Ising model on the ruby lattice: how to share the energy among clusters

The infinite ruby lattice has sites (−1,−1), (2,−1), (1,1), (3,1), (−1,2), (1,3), repeated with periods (5,0) and (0,5), with metric R² = x² + xy + y². Each site has a spin σ = ±1, and H = Σ J σᵢσⱼ − Σ h σᵢ, counting each pair once, with couplings labelled by symmetry class.

class | R² | example | pairs per site
1 | 3 | (2,−1) to (1,1) | 1
2 | 4 | (1,1) to (3,1) | 1
3 | 7 | (4,−1) to (1,1) | 1

Bound the ground-state energy per site, E₀, for (J₁, J₂, J₃, h) = (3, 2, 1, 2), (12, 9, 2, 25) and (−4, 1, 3, 3).

With spatial averages M = ⟨σ⟩ and C = ⟨σᵢσⱼ⟩, the energy per site is E = J₁C₁ + J₂C₂ + J₃C₃ − hM. If a cluster's energy ε averages to E over its symmetry images, then E₀ ≥ min ε. Equal shares divide each coefficient by the number of such terms in the cluster. Optimized shares, from a linear program, move weight between terms that are congruent under the lattice's symmetries. Consistent marginals also allow differences of congruent products that are not in H, which average to zero too. Every bound is checked exactly on all states. The clusters need not be nested, and a site's letter also stands for its value.

sites | cluster | terms in M, C₁, C₂, C₃ | states up to symmetry
4 | a (2,−1), b (4,−1), c (1,1), d (3,1) | 4, 2, 2, 2 | 7
6 | a (1,1), b (3,1), c (4,2), d (1,3), e (2,4), f (4,4) | 6, 2, 6, 2 | 24
7 | a (2,−1), b (4,−1), c (1,1), d (3,1), e (−1,2), f (1,3), g (−1,4) | 7, 4, 5, 4 | 72
9 | a (2,−1), b (4,−1), c (1,1), d (3,1), e (−1,2), f (4,2), g (1,3), k (−1,4), l (2,4) | 9, 6, 6, 6 | 104
12 | a (4,−3), b (2,−1), c (4,−1), d (1,1), e (3,1), f (−1,2), g (4,2), k (1,3), l (−3,4), m (−1,4), o (2,4), p (4,4) | 12, 6, 12, 6 | 752

The 6-site cluster can be checked by hand. The table below lists its states up to symmetry, with their sums of the terms in M, C₁, C₂, C₃, and their energies.
For (3, 2, 1, 2), equal shares for (M, C₁, C₂, C₃) are (−1/3, 3/2, 1/3, 1/2), which gives ε₁ ≥ −14/3. Adding (1/3)(a + f) − (1/6)(b + c + d + e) − (1/6)(ab + ad + cf + ef) + (1/3)(bd + ce), which averages to 0, gives ε₁′ ≥ −10/3.
For (12, 9, 2, 25), equal shares are (−25/6, 6, 3/2, 1), which gives ε₂ ≥ −64/3. Adding (47/12)(a + f) − (47/24)(b + c + d + e) − (7/24)(ab + ad + cf + ef) + (7/12)(bd + ce), which averages to 0, gives ε₂′ ≥ −44/3.
For (−4, 1, 3, 3), equal shares are (−1/2, −2, 1/6, 3/2), which gives ε₃ ≥ −25/3. Adding (1/2)(ab + ad + cf + ef) − (bd + ce), which averages to 0, gives ε₃′ ≥ −19/3.

abcdef | sums of its terms | 6ε₁ | 3ε₁′ | 6ε₂ | 6ε₂′ | 6ε₃ | 3ε₃′
++++++ | 6, 2, 6, 2 | 24 | 12 | −12 | −12 | −18 | −9
+++++− | 4, 2, 2, 2 | 20 | 10 | 2 | −38 | −16 | −14
++++−+ | 4, 0, 2, 0 | −4 | −2 | −82 | −62 | −10 | −2
++++−− | 2, 0, 2, 0 | 0 | −2 | −32 | −59 | −4 | 1
+++−+− | 2, 0, −2, 0 | −8 | −4 | −68 | −88 | −8 | −7
+++−−+ | 2, 2, −2, −2 | 4 | 2 | −8 | 32 | −50 | −19
+++−−− | 0, 2, −2, −2 | 8 | 2 | 42 | 35 | −44 | −16
++−+−+ | 2, −2, 2, −2 | −24 | −8 | −116 | −62 | 2 | −5
++−+−− | 0, −2, 6, −2 | −12 | −6 | −30 | −30 | 12 | 6
++−−++ | 2, −2, −2, 2 | −20 | −10 | −128 | −88 | 34 | 23
++−−+− | 0, −2, −2, 2 | −16 | −10 | −78 | −85 | 40 | 26
++−−−+ | 0, 0, −2, 0 | −4 | 2 | −18 | 56 | −2 | −4
++−−−− | −2, 0, 2, 0 | 8 | 4 | 68 | 88 | 8 | 7
+−+−+− | 0, −2, −2, −2 | −28 | −10 | −102 | −88 | 4 | −10
+−+−−− | −2, 0, −2, 0 | 0 | 2 | 32 | 59 | 4 | −1
+−−−−+ | −2, 2, −2, 2 | 24 | 20 | 116 | 224 | −2 | −13
+−−−−− | −4, 2, 2, 2 | 36 | 22 | 202 | 256 | 8 | −2
−++++− | 2, 2, −2, 2 | 16 | 8 | 16 | −64 | −14 | −19
−+++−− | 0, 0, −2, 0 | −4 | −4 | −18 | −85 | −2 | −4
−++−−− | −2, 2, −2, −2 | 12 | 2 | 92 | 38 | −38 | −13
−+−+−− | −2, −2, 2, −2 | −16 | −8 | −16 | −56 | 14 | 1
−+−−+− | −2, −2, −2, 2 | −12 | −10 | −28 | −82 | 46 | 29
−+−−−− | −4, 0, 2, 0 | 12 | 4 | 118 | 91 | 14 | 10
−−−−−− | −6, 2, 6, 2 | 48 | 24 | 288 | 288 | 18 | 9

For (3, 2, 1, 2), take σ = −1 only where y ≡ 1, 4, 7, 8 mod 10 (12-site cell). Its moments (M, C₁, C₂, C₃) are (0, −1, −1/3, 1/3), so E₀ ≤ −10/3. The table gives a lowest state of each cluster under equal shares, and its lower bounds. Gaps, in brackets, are relative to the ordering energy (a uniformly random configuration’s energy minus this one’s), 10/3. Consistent marginals gain nothing over optimized shares on these clusters. An entry “same” repeats the bound to its left.

sites | lowest state | equal | optimized
4 | +−−+ | −4 (20%) | same
6 | +−+−+− | −14/3 (40%) | −10/3
7 | ++−−++− | −129/35 (11%) | −10/3
9 | ++−−+++−− | −32/9 (6.7%) | −10/3
12 | +−−++−−++−−+ | −4 (20%) | −10/3

So E₀ = −10/3. On 6 sites equal shares pick +−+−+−, which, averaged over the cluster's symmetries, gives ⟨bd⟩ = 1 but ⟨ab⟩ = −1, although these are congruent.

For (12, 9, 2, 25), take σ = −1 only at (−1,−1), (1,1), (2,4), (3,6), with periods (5,0), (−5,10) (12-site cell). Its moments are (1/3, −1/3, −1/3, 1/3), so E₀ ≤ −44/3. Gaps, in brackets, are relative to the ordering energy, 44/3. Consistent marginals gain nothing over optimized shares on these clusters.

sites | lowest state | equal | optimized
4 | +−−+ | −19 (30%) | same
6 | ++−−++ | −64/3 (45%) | −44/3
7 | +−−+++− | −664/35 (29%) | −44/3
9 | ++−−+++−− | −154/9 (17%) | −44/3
12 | +++−−++++−−+ | −59/3 (34%) | −44/3

So E₀ = −44/3. On 6 sites equal shares pick ++−−++, which gives ⟨b⟩ = 0 but ⟨a⟩ = 1.

For (−4, 1, 3, 3), take σ = −1 only where x − y ≡ 0 mod 3 (18-site cell). Its moments are (1/3, 1, −1/3, −1/3), so E₀ ≤ −19/3. Gaps, in brackets, are relative to the ordering energy, 19/3. Consistent marginals gain nothing over optimized shares on these clusters.

sites | lowest state | equal | optimized
4 | +−+− | −8 (26%) | same
6 | +++−−+ | −25/3 (32%) | −19/3
7 | −+−+−++ | −281/35 (27%) | −19/3
9 | ++++++−−− | −19/3 | same
12 | +++++++−+−−+ | −13/2 (2.6%) | −19/3

So E₀ = −19/3.

The linear programs for the two largest clusters took 0.05 s on 9 sites and 0.3 s on 12 sites.